Bounds from concavity in the Hubbard model with correlated hopping on the square lattice of coupled ladders at n = 1

Spin-½ electrons move on an infinite two-dimensional lattice with sites A and B in each cell. Each cell's bonds, with the far end's cell offset in brackets, are of three types:
  α (in ladders): A–B, with t = 1, κ = 0.6
  β (in ladders): A–A(0,1), B–B(0,1), with t = 1, κ = 0.6
  γ (between ladders): B–A(1,0), with t = 0.7, κ = 0.42
Each site has four bonds.

  H = Σ_bonds [−t T_ij + κ(X_ij + X_ji)] + Σ_sites U d_i,

with T_ij = Σ_σ (c†_iσ c_jσ + h.c.), n_i = n_i↑ + n_i↓, d_i = n_i↑ n_i↓ and X_ij = Σ_σ (c†_iσ c_jσ + h.c.) n_i,−σ. Here U = 4. There is n = 1 electron per site, and e is the ground-state energy per site. What do energy bounds at other values of U prove about w = ⟨∂H/∂U⟩ per site, in any ground state at U = 4?

Bounds on e and w are rounded outwards (lower ones down, upper ones up). Gaps come from the printed numbers.

Here w = ⟨d_i⟩, averaged over equivalent terms. The ground state at U = 4 is a trial state at any other U, so e(U) ≤ e(4) + (U − 4)w. A lower bound at a larger U therefore limits w from below, and one at a smaller U from above.

Lower bounds come from Anderson's argument. In a symmetry-averaged state equivalent terms have equal means, so one cell of H − μ Σ n_i has the same mean as any cluster operator h with the same total coefficient for each type of term. That mean is at least the lowest level of h over all particle numbers. All sites are equivalent. The coefficients are optimized on the sites A00 B00 B01 A10, and then on B01 A10 B10 A11 B11 A12 B12 A21, there with T_ij and S_i·S_j allowed on further pairs (S_i the spin at i), in 7 s a point. Sites are named by position, so B10 is site B of cell (1,0). Upper bounds are from mean-field states or strips in matrix-product states of bond dimension up to 64. The gap between the two is given relative to the energy that the upper bound gains over uncorrelated sites, filled at random so as to minimize just the on-site terms. These have energy 0.

At U = 4, with sites numbered from 1 as listed, the coefficients on four sites, at μ = 3.67, round to
  h = −T_12 − 2 T_23 − 0.7 T_24 + 0.36 X_12 + 0.84 X_21 + 1.64 X_23 + 0.76 X_32 + 0.6 X_24 + 0.24 X_42 + 0.33 d_1 + 5.86 d_2 + 1.63 d_3 + 0.18 d_4 − 0.21 n_1 − 5.9 n_2 − 1.12 n_3 − 0.11 n_4.
With 0, 1, 2, … electrons the lowest levels are about 0.00, −6.83, −7.97, −8.072, −8.071, −8.069, −8.00, −7.42, −6.68. The proved minimum gives e ≥ [−8.0719 + 3.67 × 2]/2 ≥ −0.366.

At U = 8, the coefficients on four sites, at μ = 6.81, round to
  h = −T_12 − 2 T_23 − 0.7 T_24 + 0.33 X_12 + 0.87 X_21 + 1.73 X_23 + 0.67 X_32 + 0.61 X_24 + 0.23 X_42 + 0.37 d_1 + 13.18 d_2 + 2.4 d_3 + 0.05 d_4 − 0.21 n_1 − 12.21 n_2 − 1.16 n_3 − 0.04 n_4.
The levels are about 0.00, −12.68, −13.85, −13.998, −13.996, −13.996, −13.85, −12.78, −11.24. The proved minimum gives e ≥ [−13.9979 + 6.81 × 2]/2 ≥ −0.189.

The table's other lower bounds, including all those on 8 sites, come from separate certificates that are not shown. Unless stated otherwise, what follows uses the better lower bound in each row.
U | lower bound, 4 sites | lower bound, 8 sites | upper bound | gap
0 | −1.073 | −0.832 | – | –
1 | −0.821 | −0.591 | – | –
2 | −0.623 | −0.405 | −0.245 | 65%
3 | −0.466 | −0.274 | – | –
4 | −0.366 | −0.203 | −0.142 | 43%
6 | −0.251 | −0.132 | – | –
8 | −0.189 | −0.097 | −0.075 | 29%
12 | −0.125 | −0.063 | – | –
16 | −0.093 | −0.047 | – | –

The chords from U = 4 are:
  to 0: w ≤ (−0.142 + 0.832)/4 ≤ 0.173
  to 1: w ≤ (−0.142 + 0.591)/3 ≤ 0.150
  to 2: w ≤ (−0.142 + 0.405)/2 ≤ 0.132
  to 3: w ≤ (−0.142 + 0.274) ≤ 0.132
  to 6: w ≥ (−0.132 + 0.142)/2 ≥ 0.005
  to 8: w ≥ (−0.097 + 0.142)/4 ≥ 0.011
  to 12: w ≥ (−0.063 + 0.142)/8 ≥ 0.009
  to 16: w ≥ (−0.047 + 0.142)/12 ≥ 0.007
So 0.011 ≤ w ≤ 0.132, from U = 8 and 2. The trial state has 0.031 (uncertified). With four sites the range is 0.004 to 0.227. The short chord to 6 is not the best, and over so small a step the gap 0.061 amounts to 0.031 in w.

At U = 2 the best chords go to 6 and 0: w ≥ (−0.132 + 0.245)/4 ≥ 0.028 and w ≤ (−0.245 + 0.832)/2 ≤ 0.294, against 0.083 in the trial state.
At U = 8 the best chords go to 16 and 6: w ≥ (−0.047 + 0.075)/8 ≥ 0.003 and w ≤ (−0.075 + 0.132)/2 ≤ 0.029, against 0.009 in the trial state.
These two ranges overlap, so they do not prove that w changes at all. Concavity also fills in the table: e(5) is at least the average of −0.203 and −0.132, so at least −0.168, and at most −0.142 + 1 × (0.132) ≤ −0.010.